Bounds on the magnetization curve of the spin-1 Heisenberg antiferromagnet on a bond-depleted body-centred cubic lattice, J = (2/3, 1, 1/2)

Spins 1 sit on an infinite body-centred cubic lattice with 1/4 of its bonds removed. Its 3D cell has four sites (A1, A2, B1, B2), and B2(0,0,−1) is B2 shifted by (0,0,−1) cells. Each cell's twelve bonds form three symmetry classes:
class 1, J₁ = 2/3: A1–B1, A1–B2(0,0,−1), A2–B1, A2–B2(0,1,0) (making chains)
class 2, J₂ = 1: A1–B1(0,−1,0), A1–B2, A2–B1(0,0,1), A2–B2 (making chains)
class 3, J₃ = 1/2: A1–B1(−1,0,0), A1–B2(−1,0,−1), A2–B1(1,0,0), A2–B2(1,1,0) (making chains)
H = Σ J Sᵢ·Sⱼ − h Σ Sᶻᵢ counts each bond once, with ħ = 1. Bound the ground-state energy per site e at every h ≥ 0, and the field h* at which all spins become polarized.

Decimal bounds and ranges are rounded outwards (lower ends down, upper ends up). Gaps and the trial energy's size come from the rounded bounds.

Let c₁, c₂, c₃ be the mean of ⟨S·S⟩ over each class, and m that of ⟨Sᶻ⟩, which by site letter is m = (1/2)m(A) + (1/2)m(B). Then e = (2/3)c₁ + c₂ + (1/2)c₃ − hm. A piece with total spin T has Tᶻ ≤ T, so any rising line under its levels, plotted against T, is an operator inequality in Tᶻ. Averaged over the piece's symmetry copies, it holds for these means in any state. S₁, S₂, … are a piece's spins as listed, and a sum of spins shares its letter with its quantum number.

The bond A1–B1 has levels −2, −1, 1 at T = 0, 1, 2, so c₁ ≥ max[−2, m(A) + m(B) − 2, 2m(A) + 2m(B) − 3].
The bond A1–B1(0,−1,0) likewise gives c₂ ≥ max[−2, m(A) + m(B) − 2, 2m(A) + 2m(B) − 3].
The bond A1–B1(−1,0,0) likewise gives c₃ ≥ max[−2, m(A) + m(B) − 2, 2m(A) + 2m(B) − 3].
(a) On the square {A1, A2, B1, B2} (opposite corners first), K = S₁+S₂, L = S₃+S₄ and T = K+L give K·L = (1/2)T(T+1) − (1/2)L(L+1) − (1/2)K(K+1). Its lowest level for each T is −6, −5, −3, 0, 4 at T = 0, 1, 2, 3, 4, and Tᶻ averages to 2m(A) + 2m(B). So
  2c₁ + 2c₂ ≥ max[−6, 2m(A) + 2m(B) − 6, 4m(A) + 4m(B) − 7, 6m(A) + 6m(B) − 9, 8m(A) + 8m(B) − 12].
(b) On the six-arm star {A1, B1, B2, B1(−1,0,0), B1(0,−1,0), B2(0,0,−1), B2(−1,0,−1)}, K = S₂+…+S₇ and T = S₁+K give S₁·K = (1/2)T(T+1) − (1/2)K(K+1) − 1. Its lowest level for each T is −2, −3, −4, −5, −6, −7, −1, 6 at T = 0, 1, 2, 3, 4, 5, 6, 7, and Tᶻ averages to m(A) + 6m(B). So
  2c₁ + 2c₂ + 2c₃ ≥ max[−7, 6m(A) + 36m(B) − 37, 7m(A) + 42m(B) − 43].
(c) The square {A1, A2(−1,−1,0), B2, B1(0,−1,0)} (opposite corners first) has the levels of (a), and Tᶻ averages to 2m(A) + 2m(B). So
  2c₂ + 2c₃ ≥ max[−6, 2m(A) + 2m(B) − 6, 4m(A) + 4m(B) − 7, 6m(A) + 6m(B) − 9, 8m(A) + 8m(B) − 12].

Minimizing e under these, with c₁ ≤ 1, c₂ ≤ 1, c₃ ≤ 1, |m(A)| ≤ 1 and |m(B)| ≤ 1, gives a broken line:
h | optimal c₁, c₂, c₃ | optimal m(A), m(B) | e ≥
0 to 1 | −1, −2, −1/2 | −1, 1 | −35/12
1 to 10/3 | −1, −3/2, −1 | −2/5, 9/10 | −8/3 − (1/4)h
10/3 to 13/3 | −4/3, −5/6, −4/3 | −1/5, 13/15 | −43/18 − (1/3)h
13/3 to 20/3 | −1, −1/2, −1 | 2/15, 13/15 | −5/3 − (1/2)h
20/3 to 26/3 | 0, 0, 0 | 4/7, 13/14 | −(3/4)h
above 26/3 | 1, 1, 1 | 1, 1 | 13/6 − h
As e is concave in h, and its slope is at least −1, only the corners need proof, each by a positive combination of the inequalities. For example:
  h = 0: e = (1/3)c₂ + (1/6)(c₁ + c₂) + (1/2)(c₁ + c₂ + c₃) ≥ −2/3 − 1/2 − 7/4 = −35/12
  h = 13/3: e = (1/6)(c₃ − m(A) − m(B)) + (2/3)(c₁ + c₂ − 2m(A) − 2m(B)) + (1/3)(c₂ + c₃ − 2m(A) − 2m(B)) ≥ −1/3 − 7/3 − 7/6 = −23/6
  h = 26/3: e = (2/3)(c₁ − 2m(A) − 2m(B)) + (c₂ − 2m(A) − 2m(B)) + (1/2)(c₃ − 2m(A) − 2m(B)) ≥ −2 − 3 − 3/2 = −13/2

Trial states give upper bounds. In the cone state the spins have azimuth 0° at A1, 0° at A2, 180° at B1, 180° at B2 in every cell, and one polar angle θ. So e ≤ −(13/6) sin²θ + (13/6) cos²θ − h cos θ, which is least at cos θ = (3/26)h, up to 1.
State 1 has A1 and A2 down and the rest up: c₁ = −1, c₂ = −1, c₃ = −1 and m = 0, so e ≤ −13/6.
State 2 has all spins up: c₁ = 1, c₂ = 1, c₃ = 1 and m = 1, so e ≤ 13/6 − h.

The pieces are added one at a time below. Gaps are relative to 2.166, the size of the trial energy at h = 0. The last column is what the inequalities allow once e is at most the trial energy, before that is rounded.
h | e ≥ from bonds | with (a) | with (b) | with (c) | e ≤ | gap | m over its saturated value
0 | −4.334 | −3.667 | −2.917 | −2.917 | −2.166 (state 1) | 35% | ≤ 0.39
2 | −4.334 | −3.667 | −3.223 | −3.167 | −2.397 (cone) | 36% | ≤ 0.56
4 | −4.334 | −3.917 | −3.889 | −3.723 | −3.089 (cone) | 29% | 0.05 to 0.72
6 | −5.167 | −4.834 | −4.834 | −4.667 | −4.243 (cone) | 20% | 0.27 to 0.85
8 | −6.167 | −6.000 | −6.000 | −6.000 | −5.858 (cone) | 6.6% | 0.64 to 0.97

Above h = 26/3 the lower bound equals the polarized state's energy, so h* ≤ 26/3 < 8.667. The cone is lower than that state up to h = 26/3. So h* = 26/3 exactly.